Lower bounds from smaller clusters, for an exciton on a neutral double donor with hole mass 1 and electron mass 5 in a plane

Five point charges move in a continuous plane, with H = Σ pᵢ²/2mᵢ + Σᵢ<ⱼ qᵢqⱼ/rᵢⱼ and ħ = 1. Particles 1 to 5 have charges +2, −1, −1, −1, +1 and masses ∞, 5, 5, 5, 1. E is the bottom of the spectrum. No exclusion principle is imposed, as if identical particles were bosons or all had different internal states. Labels such as 12 name groups of particles. Bound E by splitting H.

Bounds are rounded outwards (lower ones down, upper ones up). Gaps, and percentages of them, come from the printed numbers.

If H is split into pieces, E is at least the sum of their ground energies. An attraction −g/r with kinetic energy νk²/2, where the momentum k is conjugate to the separation, has the ground energy −2g²/ν. An isolated pair has ν = 1/mᵢ + 1/mⱼ:
attracting pairs | g | ν | energy alone
12, 13, 14 | 2 | 0.2 | −40
25, 35, 45 | 1 | 1.2 | −5/3

Drop the repulsions (15, 23, 24, 34) and divide each particle's kinetic energy equally among its attractions. Rounded down, the pairs get ν₁₂ = ν₁₃ = ν₁₄ = 0.1; ν₂₅ = ν₃₅ = ν₄₅ = 13/30, so E ≥ −2[3 × 4/0.1 + 3 × 1/(13/30)] ≥ −253.85. Better, particle 2 gives all to 12; 3 gives all to 13; 4 gives all to 14; 5 gives 1/3 to 25, 1/3 to 35 and 1/3 to 45. Then ν₁₂ = ν₁₃ = ν₁₄ = 0.2; ν₂₅ = ν₃₅ = ν₄₅ = 1/3, and E ≥ −2[3 × 4/0.2 + 3 × 1/(1/3)] = −138.00.

Any combination Σcₙpₙ with cⱼ − cᵢ = 1 (and c₁ = 0) is conjugate to the separation of i and j. A semidefinite program picks
k₁₂ = p₂ + 0.001p₃ + 0.001p₄ + 0.09p₅, ν₁₂ = 0.1981
k₁₃ = 0.001p₂ + p₃ + 0.001p₄ + 0.09p₅, ν₁₃ = 0.1981
k₁₄ = 0.001p₂ + 0.001p₃ + p₄ + 0.09p₅, ν₁₄ = 0.1981
k₂₅ = −0.063p₂ + 0.006p₃ + 0.006p₄ + 0.937p₅, ν₂₅ = 0.377
k₃₅ = 0.006p₂ − 0.063p₃ + 0.006p₄ + 0.937p₅, ν₃₅ = 0.377
k₄₅ = 0.006p₂ + 0.006p₃ − 0.063p₄ + 0.937p₅, ν₄₅ = 0.377
To three decimals, Σνk² is 0.2p₂² + 0.2p₃² + 0.2p₄² + 0.998p₅², and twice the kinetic energy is 0.2p₂² + 0.2p₃² + 0.2p₄² + p₅². Unrounded, the latter minus the former is positive semidefinite. So E ≥ −2[3 × 4/0.1981 + 3 × 1/0.377] ≥ −137.07.

A triple can also keep part of a repulsion. Each takes a positive part of the kinetic form, which fixes its three ν (rounded here, with their shares of the isolated values; the rest of each is spent in triples that lack that pair). Its energy is at least inf (hφ)/φ for its Hamiltonian h and any φ > 0 (Barta). Here log φ is a polynomial of 255 terms in compactified distances, and Bernstein expansions verify the infimum. With optimized shares:
123 (and likewise 124, 134): potential −0.89/r₁₂ − 0.89/r₁₃ + 1/r₂₃, with ν₁₂ = 0.08621 (43%), ν₁₃ = 0.08621 (43%), ν₂₃ = 0.15834 (40%). Its pair 12 alone would have −18.38, and the triple is above −19.442.
125 (and likewise 135, 145): potential −0.22/r₁₂ − 1/r₂₅ + (2/3)/r₁₅, with ν₁₂ = 0.02731 (14%), ν₂₅ = 0.46101 (38%), ν₁₅ = 0.32032 (32%). Its pair 25 alone would have −4.338, and the triple is above −4.423.
No attraction goes to 235, 245 or 345. So E ≥ −3 × 19.442 − 3 × 4.423 ≥ −71.60.

From above, 300 correlated Gaussians give E ≤ −66.50, in ball arithmetic. Relative to that energy:
pieces | E ≥ | gap | seconds
pairs, equal shares | −253.85 | 282% | –
pairs, tuned shares | −138.00 | 108% | –
pairs, mixed momenta | −137.07 | 106% | 0.02
triples | −71.60 | 7.7% | 51
Thus −71.60 ≤ E ≤ −66.50, from the row for triples. Triples close 93% of the gap that pairs leave.

The rest is uncertified. The triples' own trial energies add up to −70.70, so up to about 18% of their gap comes from bounding them, and the rest from the splitting. With the repulsions dropped, the best triples would give about −135. In the Gaussian state the repulsion is 6.60 (15) and 40.2 (23, 24, 34), or 66% of the pairs' gap of 70.57. Each triple's mean in that state exceeds its bound. The last column is the loss, relative to |E|, of the best splitting without that triple and its copies.
triple | mean | excess, over all copies | loss without it
123 (×3) | −18.265 | 3.531 | 75%
125 (×3) | −3.905 | 1.554 | 16%

The relaxations' optimal ⟨1/r⟩, beside the Gaussian state's:
pairs | coupling | pairs' optimum | triples' optimum | Gaussians
12, 13, 14 | −2 | 40.4 | 27 | 28.3
15 | +2 | dropped | 3.4 | 3.30
23, 24, 34 | +1 | dropped | 10 | 13.4
25, 35, 45 | −1 | 10.6 | 4.9 | 3.38